Free energy of the spin-½ transverse-field Ising ferromagnet on the square lattice with two types of bond at T = 3

The infinite square lattice has sites A and B in each cell (x,y). With a bare letter meaning cell 0, the bonds of type 1 are the translates of A–A(0,1), A–B and B–B(0,1); those of type 2 are the translates of A–B(−1,0). Each site has Pauli matrices X, Y, Z, and H is the sum of −XᵢXⱼ over bonds of type 1, −(1/2) XᵢXⱼ over bonds of type 2 and −2 Zᵢ over sites. Bound f = −T ln tr e^(−H/T) per site.

Bounds are rounded outwards (lower ones down, upper ones up). Gaps and their scale Δ come from the printed numbers, and Δ is rounded up.

Cover the lattice with copies of a tile of N sites. The product of their Gibbs states gives Nf ≤ −T ln tr e^(−H_tile/T) + ⟨cut bonds⟩ (Gibbs–Bogoliubov).

The tile 1 = A, 2 = B has these levels.
even number of ↓: on ↑↑, ↓↓, [−4, −1; −1, 4] gives −√17, √17
odd number of ↓: on ↑↓, ↓↑, [0, −1; −1, 0] gives −1, 1
The trace is e^(1.37437) + e^(1/3) + e^(−1/3) + e^(−1.3744) ≈ 6.3177, and the cut bonds average zero, so f ≤ −2.7650.

The tile 1 = A(0,−1), 2 = B(0,−1), 3 = A, 4 = B, repeated by (1,0) and (0,2), has these levels.
even number of ↓: the characteristic polynomial has the factor E⁴ − 80E² + 512, and the levels are −8.543, −2.649, 0 (×4), 2.649, 8.543
odd number of ↓: −2 − 2√5, −4 (×2), 2 − 2√5, −2 + 2√5, 4 (×2), 2 + 2√5
With them unrounded, the trace is e^(2.85) + e^(2.16) + 2e^(4/3) + e^(0.88) + e^(0.82) + … ≈ 43.735, so f ≤ −2.8336.

These are the bounds from the tiles found to keep the most squared coupling, with times that leave out that search.
N | bonds kept | f ≤ | time
2 | 1 of 4 | −2.7650 | <0.01 s
4 | 4 of 8 | −2.8336 | <0.01 s
6 | 7 of 12 | −2.8569 | <0.01 s
8 | 10 of 16 | −2.8686 | 0.02 s
10 | 13 of 20 | −2.8756 | 0.3 s

Now order the sites by y, then x, then letter. Give each a shield, a few earlier sites, and let h be its bonds to earlier sites plus its field. By strong subadditivity, f is at least the mean over sites of ⟨h⟩ − T[S(site and shield) − S(shield)]. Each term alone is at least −T ln λmax(R), where R is e^(−h/T) traced over the site.
A has the earlier neighbours B(−1,0), A(0,−1), and R has eigenvalues 2.491 (×2), 2.736 (×2). Its shield then grows by B(0,−1), A(1,−1), B(1,−1).
B has the earlier neighbours A, B(0,−1), and R has eigenvalues 2.461 (×2), 2.957 (×2). Its shield then grows by A(1,−1), B(1,−1), B(−1,0).
So −(3/2) ln(2.736 × 2.957) gives f ≥ −3.14. The Markov entropy decomposition instead minimizes that mean over density matrices that agree wherever their images under H's symmetries overlap, with shields grown to k sites. Its gap to the best tiling's f ≤ −2.8756 is given relative to Δ = 0.848, the most that the best lower bound lets f lie below −T ln 2.
k | unknown averages | f ≥ | gap/Δ | time
2 | 30 | −3.0503 | 21% | 0.1 s
3 | 68 | −2.9506 | 8.8% | 0.1 s
4 | 404 | −2.9305 | 6.5% | 1 s
5 | 1559 | −2.9265 | 6.0% | 19 s

These are some uncertified averages in the density matrices that attain those bounds, with a dash where none of them holds the sites.
average | k = 2 | k = 3 | k = 5
⟨XX⟩ on A, A(0,1) | 0.403 | 0.320 | 0.292
⟨XX⟩ on A, B | 0.406 | 0.343 | 0.308
⟨XX⟩ on A, B(−1,0) | 0.390 | 0.271 | 0.174
⟨Z⟩ on A | 0.482 | 0.514 | 0.528
⟨XX⟩ on A, B(0,−1) | 0.789 | 0.270 | 0.172
⟨XX⟩ on B(−1,0), A(0,−1) | 0.785 | 0.315 | 0.120
⟨XX⟩ on B(−1,0), B(0,−1) | – | 0.741 | 0.110

For comparison, the high-temperature series −T ln 2 − (45/16)T⁻¹ + (1153/384)T⁻³ is no bound. It is set beside the bounds on f here.
T | k = 3 ≥ | tiles ≤ | series
12 | −8.554 | −8.537 | −8.550
6 | −4.625 | −4.588 | −4.614
3 | −2.951 | −2.875 | −2.906
3/2 | −2.447 | −2.321 | −2.025
3/4 | −2.378 | −2.209 | 2.847